The critical coupling of a confined well in four dimensions

(a) A particle in four dimensions is kept in r < 1, with ∂ψ/∂n = −2ψ at r = 1. It has H = p² − λv, with ħ = 1 and v = r. Enclose the coupling λ₁ above which it has a negative level.
(b) As in (a), with v = r².
(c) As in (a), with v = r⁴.

Bounds are rounded outwards (lower ones down, upper ones up), and β is rounded up. Gaps and percentages come from the rounded numbers as printed.

(a) The lowest state f is radial. Here ∇²f = f″ + 3f′/r, with weight r³. The wall sets f′(1) = −2f(1). Let G invert f ↦ −∇²f; here Grⁿ = ((n + 4)/2 − rⁿ⁺²)/((n + 2)(n + 4)). Then 1/λ₁ is the top eigenvalue of the positive Birman–Schwinger operator K = Gv. The trace of K is (Gv)(0) = 1/6, so λ₁ ≥ 6.

For f > 0 and g = Kf, −∇²g = vf, so Barta's inequality and the Rayleigh quotient of g give inf f/g ≤ λ₁ ≤ ∫vfg/∫vg². Integrals use ∫rⁿ = 1/(n + 4) with the weight.

With f = 2 − r², vf = 2r − r³ and g = (1/210)h, where h = 49 − 28r³ + 6r⁵.
  (49 − 28r³ + 6r⁵)(f/g − 311/40) = 1561/40 − 210r² + 2177r³/10 − 933r⁵/20 = (r − 11/12)²[(1 − r)(10263/320 + 5287r/40 + 933r²/20) + 6707/720] + (1 − r)(585859/138240 − 4r) + 1069/103680 ≥ 0
  ∫vfh = 98/5 − 7 − 7 + 4 − 1/2 = 91/10
  ∫vh² = 2401/5 − 343 + 294/5 + 784/11 − 336/13 + 12/5 = 174336/715
So λ₁ ≥ 311/40 = 7.775 and λ₁ ≤ 210·(91/10)/(174336/715) < 7.83754.

By the trace, K's other eigenvalues are at most 1/6 − 58112/455455 ≤ 0.04 = β. This f has ∫vf² = 4/5 − 4/7 + 1/9 = 107/315, and Temple's inequality for K gives λ₁ ≥ (∫vfg − β∫vf²)/(∫vg² − β∫vfg) = (13/300 − 0.04·(107/315))/(14528/2627625 − 0.04·(13/300)) > 7.83694.

So 7.83694 ≤ λ₁ ≤ 7.83754, a gap of 0.0077% of λ₁ itself. Numerically (uncertified) λ₁ ≈ 7.837347. On the same scale the lower bounds 6.00000, 7.77500 and 7.83694 miss it by 23%, 0.80% and 0.0052%, and the upper by 0.0025%.

(b) The trace of K is (Gv)(0) = 1/8, so λ₁ ≥ 8.

With f = 2 − r², vf = 2r² − r⁴ and g = (1/48)h, where h = 8 − 4r⁴ + r⁶.
  (4 + 2r² − r⁴)(f/g − 48/5) = 48/5 − 96r²/5 + 48r⁴/5 = (48/5)(1 − r²)² ≥ 0
  ∫vfh = 8/3 − 1 − 4/5 + 1/2 − 1/14 = 136/105
  ∫vh² = 32/3 − 32/5 + 4/3 + 8/7 − 1/2 + 1/18 = 1984/315
So λ₁ ≥ 48/5 = 9.6 and λ₁ ≤ 48·(136/105)/(1984/315) = 306/31 < 9.870968.

With f = 8 − 4r⁴ + r⁶, vf = 8r² − 4r⁶ + r⁸ and g = (1/120)h, where h = 96 − 40r⁴ + 6r⁸ − r¹⁰.
  (48 + 24r² − 8r⁴ − 4r⁶ + r⁸)(f/g − 600/61) = 480/61 + 240r²/61 − 2520r⁴/61 + 2400r⁶/61 − 600r⁸/61 = (1 − r²)²[r²(1200/61 − 600r²/61) + 480/61] ≥ 0
  ∫vfh = 128 − 352/5 + 8 + 104/7 − 3 − 4/3 + 1/2 − 1/22 = 88448/1155
  ∫vh² = 1536 − 768 + 1376/7 − 12 − 80/3 + 4 + 18/11 − 1/2 + 1/26 = 2796032/3003
So λ₁ ≥ 600/61 > 9.836065 and λ₁ ≤ 120·(88448/1155)/(2796032/3003) = 53898/5461 < 9.869621.

By the trace, K's other eigenvalues are at most 1/8 − 5461/53898 ≤ 0.024 = β. This f has ∫vf² = 32/3 − 32/5 + 4/3 + 8/7 − 1/2 + 1/18 = 1984/315, and Temple's inequality for K gives λ₁ ≥ (∫vfg − β∫vf²)/(∫vg² − β∫vfg) = (11056/17325 − 0.024·(1984/315))/(43688/675675 − 0.024·(11056/17325)) > 9.869579.

So 9.869579 ≤ λ₁ ≤ 9.869621, a gap of 0.00043% of λ₁ itself. Numerically (uncertified) λ₁ ≈ 9.8696044. On the same scale the lower bounds 8.000000, 9.600000, 9.836065 and 9.869579 miss it by 19%, 2.7%, 0.34% and 0.00026%, and the upper bounds 9.870968 and 9.869621 by 0.014% and 0.00017%.

(c) The trace of K is (Gv)(0) = 1/12, so λ₁ ≥ 12.

With f = 2 − r², vf = 2r⁴ − r⁶ and g = (1/240)h, where h = 25 − 10r⁶ + 3r⁸.
  (25 − 10r⁶ + 3r⁸)(f/g − 40/3) = 440/3 − 240r² + 400r⁶/3 − 40r⁸ = (1 − r²)²[r²(160/3 − 40r²) + 440/3] ≥ 0
  ∫vfh = 25/4 − 5/2 − 10/7 + 1 − 1/6 = 265/84
  ∫vh² = 625/8 − 250/7 + 75/8 + 5 − 30/11 + 3/8 = 33531/616
So λ₁ ≥ 40/3 > 13.3333 and λ₁ ≤ 240·(265/84)/(33531/616) < 13.9096.

By the trace, K's other eigenvalues are at most 1/12 − 33531/466400 ≤ 0.012 = β. This f has ∫vf² = 1/2 − 2/5 + 1/12 = 11/60, and Temple's inequality for K gives λ₁ ≥ (∫vfg − β∫vf²)/(∫vg² − β∫vfg) = (53/4032 − 0.012·(11/60))/(11177/11827200 − 0.012·(53/4032)) > 13.9019.

So 13.9019 ≤ λ₁ ≤ 13.9096, a gap of 0.055% of λ₁ itself. Numerically (uncertified) λ₁ ≈ 13.90648. On the same scale the lower bounds 12.0000, 13.3333 and 13.9019 miss it by 14%, 4.1% and 0.033%, and the upper by 0.022%.